Weighted clusters for the spin-1/2 Heisenberg model in a field on the spinel lattice, J = (1, 1), h = 3

Spins 1/2 sit on the infinite spinel lattice (a pyrochlore lattice coupled to a diamond lattice's sites). Its 3D cell has six sites (A1 to A4, B1, B2), and A2(0,0,1) is A2 shifted by (0,0,1) cells. Each cell's 36 bonds form two symmetry classes:
class 1, J₁ = 1: A1–A2, A1–A2(0,0,1), A1–A3, A1–A3(−1,0,0), A1–A4, A1–A4(0,−1,0), A2–A3, A2–A3(−1,0,−1), A2–A4, A2–A4(0,−1,−1), A3–A4, A3–A4(1,−1,0) (between octahedral sites, making a connected net)
class 2, J₂ = 1: A1–B1(−1,0,0), A1–B1(0,−1,0), A1–B1(0,0,1), A1–B2, A1–B2(−1,1,0), A1–B2(−1,0,−1), A2–B1, A2–B1(−1,0,0), A2–B1(0,−1,0), A2–B2(0,0,−1), A2–B2(−1,0,−1), A2–B2(−1,1,−1), A3–B1, A3–B1(0,−1,0), A3–B1(0,0,1), A3–B2, A3–B2(0,1,0), A3–B2(0,0,−1), A4–B1, A4–B1(−1,0,0), A4–B1(0,0,1), A4–B2(0,1,0), A4–B2(−1,1,0), A4–B2(−1,1,−1) (between octahedral and tetrahedral sites, making a connected net)
H = Σ J Sᵢ·Sⱼ − h Σ Sᶻᵢ counts each bond once, with h = 3 and ħ = 1. Bound the ground-state energy per site, e.

Bounds are rounded outwards (lower ones down, upper ones up), and a tiny safety margin can shift even round values. Gaps and percentages come from the printed numbers.

Let c₁, c₂ be the means of ⟨S·S⟩ over each class and m(A), m(B) those of ⟨Sᶻ⟩ over each letter's sites. Then e = 2c₁ + 4c₂ − 2m(A) − m(B). Let each bond take the field 0.25 |J| from an A site and 0.25 |J| from a B site. One bond splits by its total Sᶻ, with levels −0.75, 0.25, 0, 0.5. Term by term, e ≥ −6 × 0.75 = −4.5000.

Any state bounds e from above. These repeat a unit along the given cell vectors, perhaps with commuting or disjoint gates on top, so that interval arithmetic can evaluate them on the infinite lattice.
optimized unit | repeated by | e ≤
six unentangled spins | (1,0,0) (0,1,0) (0,0,1) | −1 + 10⁻⁶
six spins with 36 commuting gates exp(−iθSᶻSᶻ), one a bond, in local axes | (1,0,0) (0,1,0) (0,0,1) | −1.1395
one 16-site and one 8-site cluster | (1,0,0) (1,−2,0) (0,1,2) | −1.0680
one 16-site and one 8-site cluster joined by six 4-site gates | (1,1,1) (1,−1,1) (1,−1,−1) | −1.1069

For Anderson's cluster bound, spread one cell's total couplings, 12 for c₁, 24 for c₂, −12 for m(A) and −6 for m(B), over the matching terms in a cluster, to make an operator W. Averaged over its symmetry copies, ⟨W⟩ = 6e in the ground state, so e ≥ λ/6 for its lowest eigenvalue λ. The weights can be tuned, and other terms added with weights that cancel over equivalent places, since neither changes that average. These are six of 50 clusters tried with tuned weights, each the best trade-off of bound and simplicity in its size range, except III, picked as a weaker contrast:
I, a triangle with two of its 23 neighbours: A1, A4, B1(−1,0,0), A2, B1(0,0,1)
II, a triangle with four of its 22 neighbours: A1, A3(−1,0,0), B1(−1,0,0), A2(0,0,1), A4(0,−1,0), B2(−1,1,0), B2(−1,0,−1)
III, a class-1 tetrahedron with four of its 22 neighbours: A1, A2, A3, A4, B1, B1(−1,0,0), B1(0,−1,0), B1(0,0,1)
IV, a triangle with six of its 22 neighbours: A1, A3(−1,0,0), B1(−1,0,0), A2(0,0,1), A4(0,−1,0), B2(−1,1,0), B2(−1,0,−1), B2, B2(−1,0,0)
V, a tetrahedron with seven of its 25 neighbours and one further site: A1, A2, A4, B1(−1,0,0), A2(−1,0,0), A4(−1,0,0), A1(−1,1,0), A1(−1,0,−1), A2(−1,1,0), A4(−1,0,−1), B2(−2,1,−1), A3
VI, a tetrahedron with nine of its 25 neighbours and one further site: A1, A2, A4, B1(−1,0,0), A2(−1,0,0), A4(−1,0,0), A1(−1,1,0), A1(−1,0,−1), A2(−1,1,0), A4(−1,0,−1), B2(−2,1,−1), A3(−1,0,0), A3(−1,1,0), A3(−1,0,−1)

The table has certified lower bounds on e, with the number of free weights in brackets. The gap is from a row's best bound to the best trial state's energy, relative to that energy's magnitude, 1.1395.
cluster | sites | bonds by class | equal weights | tuned weights | added pair terms | added three-site terms | gap | seconds
I | 5 | 3+5 | −1.8263 | −1.6000 (5) | −1.5884 (11) | −1.5698 (20) | 38% | 0.2
II | 7 | 6+8 | −1.7050 | −1.4342 (6) | −1.4283 (14) | −1.3946 (27) | 22% | 0.8
III | 8 | 6+12 | −1.4426 | none free | none free | none free | 27% | 0.3
IV | 9 | 6+14 | −1.4074 | −1.3502 (9) | −1.3431 (27) | −1.3235 (83) | 16% | 3
V | 12 | 12+15 | −1.4935 | −1.3257 (8) | −1.3028 (22) | −1.2981 (74) | 14% | 23
VI | 14 | 18+18 | −1.3410 | −1.2486 (10) | −1.2486 (36) | not run | 9.6% | 20
On VI, tuned weights close 46% of the gap from −1.3410 and added pair terms none. The 7 sites of II beat the 8 of III by 0.048.

Number the sites of VI from 1 to 14. Each row's terms share its weight evenly.
for | terms | equal weight | mean in a ground state of that W | tuned weight
c₁ | 1–2, 1–3, 2–3 | 2 | −0.059 | 1.45
c₁ | 1–12, 2–14, 3–13 | 2 | −0.057 | 1.49
c₁ | 5–6, 7–9, 8–10 | 2 | 0.248 | 2.84
c₁ | 5–8, 6–7, 9–10 | 2 | 0.232 | 2.8
c₁ | 5–12, 6–12, 7–13, 8–14, 9–13, 10–14 | 4 | 0.134 | 3.42
c₂ | 1–4, 2–4, 3–4 | 4 | −0.160 | 5.22
c₂ | 4–5, 4–6, 4–7, 4–8, 4–9, 4–10 | 8 | −0.294 | 12
c₂ | 4–12, 4–13, 4–14 | 4 | −0.197 | 5.22
c₂ | 5–11, 6–11, 7–11, 8–11, 9–11, 10–11 | 8 | −0.294 | 1.56
m(A) | 1, 2, 3 | −3 | 0.283 | −1.38
m(A) | 5, 6, 7, 8, 9, 10 | −6 | 0.403 | −9.24
m(A) | 12, 13, 14 | −3 | 0.381 | −1.38
m(B) | 4 | −3 | −0.289 | −5.13
m(B) | 11 | −3 | −0.122 | −0.87
Equal weights let c₁ be −0.059 on 1–2 but 0.248 on the equivalent 5–6. Tuning gives these two terms the weights 0.48 and 0.95, and both means become 0.250 in a mixture of the tuned W's lowest states. For total Sᶻ = 3, 4, 5, 6, 7, W's lowest levels are −7.4459, −7.4911, −7.4926, −7.4919, 0.0000, and no other sector goes below the least of them. With these rounded weights, interval Cholesky factorization proves W ≥ −7.4927, so e ≥ −1.2488. The table's −1.2486 comes from a separate certificate, with the weights tuned to seven decimals.

The best lower bound is the table's entry for VI with tuned weights, whose certificate isn't printed. So −1.2486 ≤ e ≤ −1.1395, which is 0.1395 to 0.2486 below the unentangled state's −1.
uncertified mean | optimum of cluster VI | best trial state | difference × coefficient in e
c₁ | 0.2500 | 0.2361 | −0.0278
c₂ | −0.2823 | −0.2783 | 0.0160
m(A) | 0.4702 | 0.4722 | −0.0040
m(B) | −0.3212 | −0.4460 | 0.1248
The last column adds up to 0.1090, which differs from cluster VI's gap of 0.1091 owing to rounding.

Retuning cluster V, without added terms, at other values of h gives these bounds, beside its uncertified means:
h | e ≥ | c₁ | c₂ | m(A) | m(B)
0 | −1.0801 | −0.19 | −0.18 | 0.00 | 0.00
1 | −1.1131 | −0.18 | −0.17 | 0.04 | 0.08
2 | −1.1886 | −0.12 | −0.18 | 0.15 | 0.02
4 | −1.5211 | 0.14 | −0.25 | 0.38 | −0.15
5 | −1.7355 | 0.22 | −0.26 | 0.41 | −0.15
7 | −2.2499 | 0.16 | −0.07 | 0.39 | 0.19
Used as a trial state at another h, the original ground state has energy e + (−(2/3)m(A) − (1/3)m(B))(h − 3), which can't be below that row's bound. Since e ≤ −1.1395, h = 7 gives (2/3)m(A) + (1/3)m(B) ≤ (−2.2499 + 1.1395)/(−4) ≤ 0.278 and h = 0 gives (2/3)m(A) + (1/3)m(B) ≥ (−1.0801 + 1.1395)/3 ≥ 0.019.